A biaxial molecular magnet of spin 33/2 in a field along its easy axis: bounds from sums of squares

A giant spin has the anisotropy D S_z² + E′(S_x² − S_y²), with D = −1 and E′ = 0.3, so that z is its easy axis and x its hard one. The Zeeman field is (0, 0, 15). On the 34 states of S = 33/2, with [S_x, S_y] = iS_z,
H = 0.3 S_x² − 0.3 S_y² − S_z² − 15 S_z.
Bound the lowest eigenvalue E.

Bounds are rounded outwards (lower ones down, upper ones up). Gaps and percentages come from the printed numbers, unless stated otherwise.

A coherent state along the unit vector n has ⟨S_x²⟩ = 264 n_x² + 8.25, so ⟨H⟩ = 79.2 n_x² − 79.2 n_y² − 264 n_z² − 247.5 n_z − 8.25. At n = (0, 0, 1), E ≤ −519.750. At the unrounded minimum the curvatures of ⟨H⟩/S are 37.40 and 56.60, so harmonic fluctuations would lower its −519.7500 by (√56.60 − √37.40)²/4, to −520.2454 (uncertified). With m the projection on the unrounded best n, the states m = 31/2 and 29/2 lie 47.0 and 92.0 above m = 33/2, and |⟨33/2|H|29/2⟩| ≈ 6.89. Mixing m ≥ 29/2 gives E ≤ −520.2636, m ≥ 25/2 gives E ≤ −520.2716 and m ≥ 17/2 gives E ≤ −520.2717.

Berezin–Lieb. H is an integral over coherent-state projectors, which resolve the identity, of a function found by S_x → 17.5 n_x and S_x² → 17.5·18 n_x² − 8.75. So E is at least that function's minimum on the sphere. The function is 94.5 n_x² − 94.5 n_y² − 315 n_z² − 262.5 n_z + 8.75. Adding 446.355 (n² − 1) and completing squares, E ≥ 8.75 − 446.355 − 131.25²/131.355 ≥ −568.751.

Real squares. Adding 1.44 times the Casimir S_x² + S_y² + S_z² = 288.75 gives H + 415.8 = 1.74 S_x² + 1.14 S_y² + 0.44 S_z² − 15 S_z. Completing each square, E ≥ −415.8 − 7.5²/0.44 ≥ −543.641. Equality would need the sharp values S_x = 0, S_y = 0 and S_z ≈ 17.0, against ΔS_x ΔS_y ≥ |⟨S_z⟩|/2 ≈ 8.5.

Complex squares are positive too, and bring in the commutators:
A = 1.71298 S_x + 1.38076 iS_y, A†A = 2.9343004804 S_x² + 1.9064981776 S_y² − 2.3652142648 S_z,
B = 0.41298 S_z − 6.80962, B†B = 0.1705524804 S_z² − 5.6244737352 S_z + 46.3709245444.
With 1.41298 times the Casimir,
H + 407.997975 = 1.71298 S_x² + 1.11298 S_y² + 0.41298 S_z² − 15 S_z = A†A/1.71298 + B†B/0.41298 + r S_y² − 6.80962²/0.41298,
where r = 1.11298 − 1.38076²/1.71298 ≈ 8.3×10⁻⁶ > 0. So E ≥ −407.997975 − 6.80962²/0.41298 ≥ −520.2817.

Diagonalization gives E ≤ −520.271731, which is about 0.522 below the best coherent state's −519.7500. Gaps are shares of that 0.522. The ground state's unrounded moments give ⟨A†A/1.71298⟩ ≈ 0.00019, ⟨B†B/0.41298⟩ ≈ 0.0097 and ⟨r S_y²⟩ ≈ 8.5×10⁻⁵. The harmonic estimate is too high by 5.0%. The best sums of squares of polynomials of degree d in the spin give these bounds, beside the (uncertified) moments of their dual solutions. Each row has its own certificate, which isn't printed, so d = 1 can beat the rounded squares above.
d | operators | E ≥ | gap | ⟨S_x²⟩ | ⟨S_y²⟩ | ⟨S_z²⟩ | ⟨S_z⟩ | time
1 | 4 | −520.281595 | 1.9% | 6.65 | 10.23 | 271.88 | 16.49 | 20 ms
2 | 9 | −520.271732 | 0.00019% | 6.67 | 10.19 | 271.89 | 16.49 | 70 ms
exact | – | −520.271732 | – | 6.67 | 10.19 | 271.89 | 16.49 | –

For other spins, with the linear terms multiplied by S/16.5, the energy, that scale and each method's gap are below. The row S = 33/2 uses the figures above, and the others unrounded ones.
S | E ≤ | scale | Berezin–Lieb | real squares | d = 1 | d = 2
4 | −30.677 | 0.132 | 9497% | 4242% | 6.8% | ≤0.01%
8 | −122.437 | 0.256 | 9376% | 4401% | 3.7% | ≤0.01%
33/2 | −520.271 | 0.522 | 9287% | 4477% | 1.9% | 0.00019%
33 | −2080.037 | 1.04 | 9248% | 4515% | 0.96% | ≤0.01%
66 | −8318.069 | 2.07 | 9226% | 4534% | 0.49% | ≤0.01%